Sturmian bounds for H₇⁶⁺ as a piece of the body-centred cubic lattice

Nuclei 1–7, each of charge 1, are fixed at (0,0,1), (0,2,1), (1,1,0), (1,1,2), (1,3,0), (2,0,1) and (3,1,2), in units of 2.5/√3. An electron in ℝ³, at distances r₁, …, r₇ from them, has H = −½Δ − 1/r₁ − … − 1/r₇ in atomic units. We enclose its ground energy E.

Bounds are rounded outwards (lower ones down, upper ones up), and the ratios Mv/v up for E's lower bound and down for its upper one. Gaps and percentages of −E come from the printed bounds.

The point group C₂ makes the sites within {2,6}, {3,4} and {5,7} equivalent. The table gives the distances Rᵢⱼ, the potential of the other charges Zⱼ, and ⟨H⟩ (rounded up) in each nucleus's own 1s orbital. Distances, overlaps and matrices are shown rounded, but used unrounded.
site | to 1 | to 2 | to 3 | to 4 | to 5 | to 6 | to 7 | Σ Zⱼ/Rᵢⱼ | 1s energy
1 | 0 | 2.89 | 2.5 | 2.5 | 4.79 | 2.89 | 4.79 | 1.91 | −2.38
2 | 2.89 | 0 | 2.5 | 2.5 | 2.5 | 4.08 | 4.79 | 2.00 | −2.46
3 | 2.5 | 2.5 | 0 | 2.89 | 2.89 | 2.5 | 4.08 | 2.14 | −2.60
5 | 4.79 | 2.5 | 2.89 | 4.08 | 0 | 4.79 | 5 | 1.61 | −2.09
Site 3 gives E ≤ −2.60, and merging all 7 units of charge gives E ≥ −24.5.

In the inner product of −½Δ + k²/2, k/rᵢ = Σₙ Pᵢₙ/n, where Pᵢₙ projects on the n² Sturmians of shell n about site i (hydrogen orbitals, all with exponent k). So H ≥ −k²/2 exactly when K = Σ ZᵢPᵢₙ/n is at most k (Birman–Schwinger). Past shell N, replacing 1/n by 1/(N+1) raises K and gives a lower bound on E, while replacing it by 0 gives an upper bound. As Σₙ Pᵢₙ = 1, either leaves a finite matrix.

For N = 1, K ≤ 3.5 + ½Σ ZᵢPᵢ₁, and that sum's nonzero eigenvalues are those of Mᵢⱼ = S(Rᵢⱼ)Zⱼ, with the overlap S(R) = (1+kR)e^(−kR). For a positive v, the top one lies between the least and greatest (Mv)ᵢ/vᵢ (Collatz–Wielandt). At k = 4.1, S(2.5) = 0.00040 and the rest are under 0.0005. With v = 1 the greatest ratio is 1.002. So K ≤ 3.5 + 1.002/2 ≤ 4.1, and E ≥ −8.405.
For the upper bound, K ≥ Σ ZᵢPᵢ₁. At k = 1.43, S(2.5) = 0.128, S(2.89) = 0.083, S(4.08) = 0.020, S(4.79) = 0.0083 and S(5) = 0.0064. Here are M, with its columns summed over equivalent sites, and a v:
M | 1 | 2,6 | 3,4 | 5,7 | v | Mv/v
1 | 1 | 0.165 | 0.256 | 0.017 | 4 | 1.494
2 | 0.083 | 1.020 | 0.256 | 0.137 | 4 | 1.491
3 | 0.128 | 0.256 | 1.083 | 0.103 | 5 | 1.431
5 | 0.008 | 0.137 | 0.103 | 1.006 | 2 | 1.552
So K reaches 1.431 ≥ 1.43, and E ≤ −1.02245.

More shells, with k tuned, give these bounds in interval arithmetic. Only functions invariant under C₂ are needed, as the ground state is positive.
N | functions | tail 7/(N+1) | lower | upper | gap/(−E) | time
1 | 4 | 7/2 | −8.01 | −1.05 | 239% | 20 ms
2 | 18 | 7/3 | −4.54 | −1.59 | 101% | 20 ms
3 | 50 | 7/4 | −3.35 | −2.15 | 41% | 30 ms
4 | 106 | 7/5 | −3.05 | −2.54 | 18% | 40 ms
6 | 320 | 1 | −2.939 | −2.858 | 2.8% | 0.2 s
8 | 716 | 7/9 | −2.925 | −2.902 | 0.79% | 0.9 s
11 | 1774 | 7/12 | −2.9194 | −2.9105 | 0.31% | 7.0 s
From N = 6 to 11 the gap falls like N^−3.6. The upper bound passes site 3's −2.60 by N = 6. An uncertified Ritz calculation in 337 Gaussians gives −2.9162.

A cut only misprices the weight beyond it. Here, uncertified, are the N = 11 trial state's weights ⟨Pᵢₙ⟩ in percent, the Gaussians' ⟨1/rᵢ⟩ = −∂E/∂Zᵢ, and the same derivative of the N = 2 lower bound.
site | n=1 | 2 | 3 | 4 | 5 | 6 | 7 | n>7 | ⟨1/rᵢ⟩ | at N=2
1 | 6.6 | 16.6 | 31.3 | 30.9 | 10.8 | 1.1 | 1.0 | 1.7 | 0.504 | 1.29
2 | 7.5 | 16.0 | 27.6 | 29.0 | 13.9 | 2.8 | 1.1 | 2.1 | 0.502 | 1.31
3 | 16.8 | 25.5 | 29.1 | 20.0 | 5.5 | 0.9 | 0.8 | 1.4 | 0.646 | 1.42
5 | 0.5 | 2.4 | 9.3 | 22.3 | 29.7 | 21.7 | 8.9 | 5.2 | 0.305 | 1.04
So ⟨−½Δ⟩ ≈ −2.916 + 0.504 + 2×0.502 + 2×0.646 + 2×0.305 ≈ 0.49. Cutting only some sites from 8 shells to 2 drops the lower bound from −2.925 to −3.358 for {5,7} (15% of −E), −3.122 for {2,6} (6.8%), −3.045 for {3,4} (4.1%) and −3.012 for {1} (3.0%).

Taking one nucleus away, with the others fixed, releases its repulsion less the rise in E:
removed | N | new E | repulsion lost | net energy released
1 | 9 | [−2.489, −2.473] | [1.9106, 1.9107] | [1.464, 1.490]
2 | 7 | [−2.518, −2.485] | [2.0002, 2.0003] | [1.565, 1.608]
3 | 7 | [−2.434, −2.397] | [2.1377, 2.1378] | [1.615, 1.662]
5 | 7 | [−2.640, −2.613] | [1.6091, 1.6092] | [1.302, 1.339]
Losing nucleus 3 provably releases most among these.